Is there a complete gap above band 1 of a square lattice with plane group p4?

An atom in the infinite continuum has H = −∇² + V with

V = −2.5 (cos x + cos y) − 1.5 [cos(2x − y) + cos(x + 2y)] + 1.5 cos 2x cos 2y.

Lengths are in units of a/2π and energies of (2πħ/a)²/2m, for a square of side a. Reciprocal vectors G = (h, j) have integer entries, and |G|² = h² + j². Bound Δ = min E₂(k) − max E₁(k), over the whole Brillouin zone of the primitive cell.

Bounds are rounded outwards (lower ones down, upper ones up), and squared distances are rounded up. Percentages and bounds on Δ come from the printed numbers, unless marked “before rounding” or “by slope”.

Term by term V ≥ −(2.5×2 + 1.5×2 + 1.5×1) = −9.5, and subdividing the cell proves V ≥ v = −6.51. Treated as separate oscillators (uncertified), the wells give Δ ≈ 2.8.

well at (in units of π) | per primitive cell | V | curvatures κ | quanta √(2κ) | lowest level
(0, 0) | 1 | −6.50 | 4.00, 4.00 | 2.83, 2.83 | −3.67
(0.34, 0.80) | 4 | −2.30 | 3.06, 12.7 | 2.47, 5.04 | 1.46

Symmetry and time reversal leave 1/4 of the zone, a triangle with corners Γ = (0, 0), M = (1/2, 1/2) and M′ = (1/2, −1/2), where |k|² ≤ 1/2. Plane waves up to a cutoff give upper bounds. On the rest H(k) ≥ d(G) = (|G| − |k|max)² − 6.51. If every d exceeds −1, subtracting Σ V|G⟩⟨G|V/(d + 1) over them (Schur) gives a lower matrix, whose levels below −1 are lower bounds at every k. Where a coarse search puts the edges, the two matrices give:

G² up to | waves | least d | E₁ at M | E₂ at X = (1/2, 0)
2 | 9 | (√4 − 0.707)² − 6.51 ≈ −4.8 | ≤ −2.80, no lower bound | ≤ −0.11, no lower bound
5 | 21 | (√8 − 0.707)² − 6.51 ≈ −2.0 | ≤ −3.51, no lower bound | ≤ −0.84, no lower bound
13 | 45 | (√16 − 0.707)² − 6.51 ≈ 4.3 | [−3.683, −3.664] | [−1.160, −1.115]
29 | 97 | (√32 − 0.707)² − 6.51 ≈ 18.0 | [−3.67158, −3.67151] | [−1.13436, −1.13421]

With 97 waves, the symmetry points and corners show that Δ ≤ −1.13 + 3.68 = 2.55:

k | levels for V = 0 | E₁ | E₂
Γ | 0, 1 (×4) | [−3.68, −3.67] | [−1.10, −1.09]
X = (1/2, 0) | 1/4 (×2) | [−3.68, −3.67] | [−1.14, −1.13]
M | 1/2 (×4) | [−3.68, −3.67] | [−1.14, −1.13]

In between, use that H(k) − |k|² is affine in k. Cut the domain into six cells and freeze the lowest state of each centre. Its energy is at least E₁ and convex in k, so the corners prove E₁ ≤ −3.60:

corners | top Ritz value there
Γ, (1/4, 1/4), (1/2, 0) | −3.60, −3.64, −3.60
Γ, (1/2, 0), (1/4, −1/4) | −3.60, −3.60, −3.64
(1/4, −1/4), (1/2, −1/4), M′ | −3.63, −3.65, −3.63
(1/4, −1/4), (1/2, 0), (1/2, −1/4) | −3.63, −3.63, −3.65
(1/4, 1/4), (1/2, 1/4), (1/2, 0) | −3.63, −3.65, −3.63
(1/4, 1/4), M, (1/2, 1/4) | −3.63, −3.63, −3.65

For E₂, cut the domain afresh, and in each cell add to the lower matrix a large multiple of the projector on the centre's lowest state. That has rank one, so the least eigenvalue μ is still at most E₂. For any point c, μ − |k − c|² is concave in k, so its least value at the corners bounds the whole cell. With rounded entries this gives E₂ ≥ −1.25:

corners | μ there | c | squared distance to c | least difference
Γ, (1/4, 1/4), (1/2, 0) | −1.16, −1.14, −1.20 | (0.29, 0) | 0.09, 0.07, 0.05 | −1.25
Γ, (1/2, 0), (1/4, −1/4) | −1.16, −1.20, −1.14 | (0.29, 0) | 0.09, 0.05, 0.07 | −1.25
(1/4, −1/4), (1/2, −1/4), M′ | −1.15, −1.15, −1.17 | (0.4, −0.4) | 0.05, 0.04, 0.02 | −1.20
(1/4, −1/4), (1/2, 0), (1/2, −1/4) | −1.15, −1.15, −1.15 | (0.38, −0.12) | 0.04, 0.03, 0.04 | −1.19
(1/4, 1/4), (1/2, 1/4), (1/2, 0) | −1.15, −1.15, −1.15 | (0.38, 0.12) | 0.04, 0.04, 0.03 | −1.19
(1/4, 1/4), M, (1/2, 1/4) | −1.15, −1.17, −1.15 | (0.4, 0.4) | 0.05, 0.02, 0.04 | −1.20

Conversely, E₁ ≥ −3.67158 at M′ and E₂ ≤ −1.13421 at X = (1/2, 0), so Δ ≤ 2.53737. The slack is the distance to that, as a share of its size. Now bisect the worst cell repeatedly, each half keeping its parent's bound if that is better. Here the corner values and distances aren't rounded. For comparison, the last column uses only that √(E + 6.51) has slope at most 1 in k, with at least as many cells.

cells | max E₁ ≤ | min E₂ ≥ | Δ ≥ | slack | time | Δ ≥, by slope
1 + 1 | −3.39 | −1.63 | 1.76 | 31% | 10 ms | −1.68
6 + 6 | −3.60 | −1.25 | 2.35 | 7.4% | 89 ms | 0.44
24 + 24 | −3.654 | −1.153 | 2.501 | 1.4% | 0.4 s | 1.49
100 + 100 | −3.6679 | −1.1355 | 2.5324 | 0.20% | 1.6 s | 2.02
400 + 400 | −3.67109 | −1.13436 | 2.53673 | 0.025% | 6.0 s | 2.28

So 2.53673 ≤ Δ ≤ 2.53737, and the gap is complete. Before rounding, the cutoff's uncertainty in the two levels behind the upper bound makes up 33% of this interval. Discarding the cells whose bounds rule them out puts the minimum within 0.26 of X = (1/2, 0), up to symmetry. The oscillator estimate is about 1.1 times the gap.

The same proof at other depths gives:

V scaled by | max E₁ | min E₂ | Δ
0.25 | [−0.29, −0.28] | [0.33, 0.34] | [0.61, 0.63]
0.5 | [−1.31, −1.29] | [0.09, 0.10] | [1.38, 1.41]
0.75 | [−2.45, −2.44] | [−0.42, −0.41] | [2.02, 2.04]
1 | [−3.67158, −3.67109] | [−1.13436, −1.13421] | [2.53673, 2.53737]